Whole electrons as constraints: BO₂⁻ as the B–O1 bond stretches, (10e, 8o)

The model geometry is linear, with these bond lengths in Å: each B–O 1.26. From there B–O1 is set to r = 1.26, 2.1, 2.5 and 3.1 Å, the pieces moving rigidly. At each point H is the Coulomb Hamiltonian of 10 electrons in the 8 active orbitals of a ¹A₁ CASSCF/def2-SVP solution, with 6 inner orbitals (6 a₁) kept full. This finite model is defined by its integrals in double precision, and its lower bounds say nothing about the continuum.

The active orbitals are rotated to diagonalize their Löwdin population on one side of the bond, A (O1), assigned to A if that exceeds ½, and made natural within each side. At 3.1 Å, A has orbitals 1, 2 and 3 of these (C2v labels):
1 (b₁): O1 2pπ
2 (b₂): O1 2pπ
3 (a₁): O1 2pσ
4 (b₁): π(B–O2); O2 2p 77%, B 2p 22%
5 (b₂): π(B–O2); O2 2p 77%, B 2p 22%
6 (a₁): σ on B; B 2s 63%, B 2p 34%
7 (b₁): π*(B–O2); B 2p 69%, O2 2p 20%, non-valence 11%
8 (b₂): π*(B–O2); B 2p 69%, O2 2p 20%, non-valence 11%

E(r) is H's lowest singlet eigenvalue, in millihartree (mEh) from −174.496 hartree, and the stretching energy is E(3.1 Å) − E(1.26 Å). Do the density-matrix lower bounds share out fractions of an electron, and what does it buy to forbid that?

Energy bounds are rounded outwards (lower ones down, upper ones up). The gaps and percentages that follow come from the printed numbers.

⟨H⟩ is linear in the one- and two-electron density matrices (the moments), so its minimum under conditions that every state obeys is a lower bound, here certified in interval arithmetic. The minimizing moments are called the optimum. With annihilators a, occupations n = a†a and their total N, ⟨B†B⟩ ≥ 0 for any linear combination B of monomials aa (D), a†a† (Q) or a†a (G). For aaa (T1) or a†aa (T2), the three-electron terms cancel in ⟨B†B + BB†⟩ ≥ 0. The moments are spin-invariant, and obey the sum rules ⟨X(N − 10)⟩ = ⟨XS_z⟩ = 0 for X = 1 or a†a.

A count K, meaning a sum of occupations with integer coefficients, has integer eigenvalues, so ⟨(K − j)(K − j − 1)⟩ ≥ 0 for every whole j. This cut is linear in the moments. It says that if ⟨K⟩ has the fractional part f, then K's variance is at least f(1 − f), where G only asks for 0.

Full CI gives a numerically exact trial state Ψ, and a stretching energy of 300.887 mEh. Each lower bound below is followed by its gap to the trial energy, as a share of that. N_A counts the active electrons on A, and is listed by its mean and variance (rounded and uncertified). A ! marks a variance that no state could have.
r | E ≤ | N_A in Ψ | E ≥ by DQG | its N_A | E ≥ by DQG+T1+T2 | its N_A
1.26 Å | 0.115 | 4.065, 0.797 | −3.02 (1.0%) | 4.063, 0.783 | −0.231 (0.11%) | 4.064, 0.794
2.1 Å | 207.554 | 4.789, 0.303 | 190.49 (5.7%) | 4.747, 0.261 | 206.075 (0.49%) | 4.785, 0.297
2.5 Å | 259.179 | 4.770, 0.218 | 243.20 (5.3%) | 4.709, 0.177 ! | 258.275 (0.30%) | 4.767, 0.215
3.1 Å | 301.002 | 4.819, 0.153 | 280.5 (6.8%) | 4.710, 0.108 ! | 298.89 (0.70%) | 4.797, 0.139 !
So at 3.1 Å, DQG and DQG+T1+T2 share the charge between the sides as no state or mixture of states could.

At 3.1 Å, Ψ has the leading weights |22122100⟩ 0.775, |22022200⟩ 0.165, |22111111⟩ 0.015, |22102120⟩ 0.0097 (digits are occupations), and the mean occupations 1.99, 1.99, 0.84, 1.95, 1.95, 1.18, 0.05, 0.05. The DQG optimum has 1.92, 1.92, 0.87, 1.93, 1.93, 1.27, 0.07, 0.07. A search over coefficients 0 and ±1 now adds, at first one at a time, cuts that are violated by over 0.001 (n with no arrow counts both spins). Each line describes the optimum under the cuts above it, only the first few are shown, and a sum marked ≈ was taken before rounding. From DQG, each line's cut is the best of up to six tried, except an opening one for N_A.

From DQG, where E ≥ 280.5:
K = N_A = n₁ + n₂ + n₃ has the mean 1.922 + 1.922 + 0.867 ≈ 4.710 and, from its terms' variances and covariances, the variance 0.088 + 0.088 + 0.273 + 2(−0.006 − 0.082 − 0.082) ≈ 0.108, below 0.710×0.290 = 0.206 (in Ψ, 4.819 and 0.153). Imposing ⟨(K − 4)(K − 5)⟩ ≥ 0 gives E ≥ 290.41, with 48% of the gap closed.
K = n₃↑ + n₆↑ + n₇↓ has the mean 1.0532 and the variance 0.0452, below 0.0532×0.9468 = 0.0504 (in Ψ, 1.0298 and 0.0343). Imposing ⟨(K − 1)(K − 2)⟩ ≥ 0 gains next to nothing.

From DQG+T1+T2, where E ≥ 298.89:
K = N_A = n₁ + n₂ + n₃ has the mean 4.797 and the variance 0.139, below 0.797×0.203 = 0.162 (in Ψ, 4.819 and 0.153). Imposing ⟨(K − 4)(K − 5)⟩ ≥ 0 gives E ≥ 299.599, with 34% of the gap closed.

At 2.1 Å, the orbitals are 1 [O1 2pπ, b₁], 2 [O1 2pπ, b₂], 3 [O1 2pσ, a₁], 4 [π(B–O2), b₁], 5 [π(B–O2), b₂], 6 [σ on B, a₁], 7 [π*(B–O2), b₁] and 8 [π*(B–O2), b₂], with the first 3 on A. Ψ has the leading weights |22122100⟩ 0.611, |22022200⟩ 0.164, |22222000⟩ 0.059, |12122110⟩ 0.041, and the mean occupations 1.93, 1.93, 0.92, 1.96, 1.96, 1.09, 0.11, 0.11. The DQG optimum has 1.91, 1.91, 0.93, 1.95, 1.95, 1.11, 0.13, 0.13.

From DQG, where E ≥ 190.49:
K = n₁↑ + n₄↑ + n₇↑ − n₈↑ has the mean 1.9272 and the variance 0.0619, below 0.9272×0.0728 = 0.0675 (in Ψ, 1.9455 and 0.0551). Imposing ⟨(K − 1)(K − 2)⟩ ≥ 0 gains next to nothing.
K = n₂↑ + n₅↑ + n₈↑ − n₇↑ has the mean 1.9272 and the variance 0.0595, below 0.9272×0.0728 = 0.0675 (in Ψ, 1.9455 and 0.0551). Imposing ⟨(K − 1)(K − 2)⟩ ≥ 0 gives E ≥ 190.59, with 0.6% of the gap closed so far.

The lower bounds after up to 14 such cuts each (at most 12 a round), with the share of each gap that the cut for N_A alone closes, and that all of them close (– if the search found none violated by over 0.001 at the start, or there was no gap):
r | DQG and cuts | N_A alone | all cuts | DQG+T1+T2 and cuts | N_A alone | all cuts
1.26 Å | −3.02 (1.0%) | – | – | −0.231 (0.11%) | – | –
2.1 Å | 190.63 (5.6%) | – | 0.8% | 206.075 (0.49%) | – | –
2.5 Å | 244.22 (5.0%) | 4.9% (E ≥ 243.98) | 6.4% | 258.275 (0.30%) | – | –
3.1 Å | 290.51 (3.5%) | 48% (E ≥ 290.41) | 49% | 299.599 (0.47%) | 34% (E ≥ 299.599) | 34%

At 3.1 Å, DQG with cuts (5.0 s, the whole search included) is still looser than DQG+T1+T2 without (1.9 s). In this orbital space the stretching energy is at least 280.5 − 0.115 = 280.385 mEh by DQG, and at least 299.599 − 0.115 = 299.484 by DQG+T1+T2 and cuts.